Temple's bound by hand for the lowest S level of charges −1, −1, +5 with masses 3, 1, ∞

Particles 1, 2 and 3 have charges −1, −1, +5 and masses 3, 1, ∞, and move in continuous space. With ħ = 1,
H = p₁²/6 + p₂²/2 − 5/r₁ − 5/r₂ + 1/r₁₂,
where r₁ and r₂ are measured from particle 3.
The S sector has L = 0 and even parity. Its continuum starts at E∞ = −37.5, the 1s energy of the pair (1, 3). Enclose its lowest level E₁ with a single exponential, relative to the binding energy B = E∞ − E₁.

Bounds are rounded outwards (lower ones down, upper ones up). Gaps and the final percentages come from the printed numbers.

The next level. Removing the positive term 1/r₁₂ lowers the first levels to −50 (1s1s) and −40.625 (1s2s), so, rounding down, E₂ ≥ −40.63. With no level in between, (H − E₁)(H + 40.63) ≥ 0, which is Temple's E₁ ≥ ⟨H⟩ − σ²/(−40.63 − ⟨H⟩) for a state with ⟨H⟩ < −40.63 and variance σ².

An uncorrelated function. Take φ = exp(−15r₁ − 4.4r₂), with θᵢ the angle at particle i:
Hφ/φ = −47.18 − 0.6/r₂ + 1/r₁₂.
Here ⟨1/r₂⟩ = 4.4 and ⟨1/r₁₂⟩ ≈ 3.99866, so ⟨H⟩ ≈ −47.18000 − 2.64000 + 3.99866 = −45.82134, which rounds up to −45.821. Also ⟨1/r₁₂²⟩ ≈ 28.9335, ⟨1/r₂²⟩ = 38.72 and ⟨1/(r₂r₁₂)⟩ = 249744/9409. The covariances of 1/r₂ and 1/r₁₂ are
[19.360, 8.9490; 8.9490, 12.944].
Weighted by the coefficients in Hφ/φ, the diagonal gives 6.970 + 12.944 and the cross terms −10.739, so σ² ≈ 9.18. Subtracting 9.18/5.191 gives −47.59 ≤ E₁ ≤ −45.821.

A correlated function. Take φ = exp(−15r₁ − 4.8r₂ + 0.45r₁₂):
Hφ/φ = −49.155 − 0.2/r₂ + 0.4/r₁₂ + 2.25 cos θ₁ + 2.16 cos θ₂.
Here ⟨1/r₂⟩ ≈ 4.3906, ⟨1/r₁₂⟩ ≈ 3.9174, ⟨cos θ₁⟩ ≈ 0.29116 and ⟨cos θ₂⟩ ≈ 0.90988, so ⟨H⟩ ≈ −49.1550 − 0.8781 + 1.5670 + 0.6551 + 1.9653 = −45.8457, which rounds up to −45.845. The covariances of 1/r₂, 1/r₁₂, cos θ₁ and cos θ₂ are
[19.683, 8.7622, 0.58415, −0.45113; 8.7622, 12.168, −0.10595, −0.33109; 0.58415, −0.10595, 0.30756, −0.022073; −0.45113, −0.33109, −0.022073, 0.039756].
Weighted by the coefficients in Hφ/φ, the diagonal gives 0.787 + 1.947 + 1.557 + 0.185 and the cross terms −2.515, so σ² ≈ 1.961. Subtracting 1.961/5.215 gives −46.222 ≤ E₁ ≤ −45.845.

For scale, a separate calculation with 91 Hylleraas terms gives −45.87380 ≤ E₁ ≤ −45.87369, whose upper end gives B ≈ 8.37. These are several choices of exp(−αr₁ − βr₂ + γr₁₂), some tuned on a coarse grid:
choice | α, β, γ | E₁ ≤ | σ² | E₁ ≥ | gap/B
hydrogenic | 15, 5, 0 | −45.546 | 15.72 | −48.75 | 0.38
tuned for ⟨H⟩ at γ = 0 | 14.8, 4.2, 0 | −45.838 | 10.58 | −47.87 | 0.24
tuned for Temple at γ = 0 | 15, 4.4, 0 | −45.821 | 9.18 | −47.59 | 0.21
tuned for ⟨H⟩ | 15, 4.6, 0.35 | −45.8608 | 2.67 | −46.372 | 0.061
tuned for Temple | 15, 4.8, 0.45 | −45.845 | 1.961 | −46.222 | 0.045
exact cusps | 15, 5, 0.75 | −45.812 | 4.23 | −46.629 | 0.098

One more term, ψ = (1 + t f) exp(−15r₁ − 4.8r₂ + 0.45r₁₂), with t chosen for the lower bound:
f | t | E₁ ≤ | σ² | E₁ ≥ | gap/B
r₁₂² | −0.18 | −45.820 | 1.76 | −46.160 | 0.041
r₁r₂ cos θ₃ | 0.63 | −45.8558 | 1.24 | −46.094 | 0.028
r₂² | 0.33 | −45.855 | 1.783 | −46.197 | 0.041
The table leaves out f = r₁₂, (r₁ − r₂)², r₁r₂, r₁, r₂ and (r₁₂ − r₂), each of which removes under 3% of the lower bound's error. For f = r₁r₂ cos θ₃, in Lehmann's form, E₁ ≥ −40.63 + ‖(H + 40.63)ψ‖²/⟨ψ|H + 40.63|ψ⟩ ≈ −40.63 − (29.165 − 2.0190t + 1.5564t²)/(5.2157 + 0.023339t − 0.029197t²), which at t = 0.63 is at least −46.094.

Measured from −45.87369, that function's upper bound is 0.21% of B higher and its lower bound 2.6% lower, against 49% without repulsion.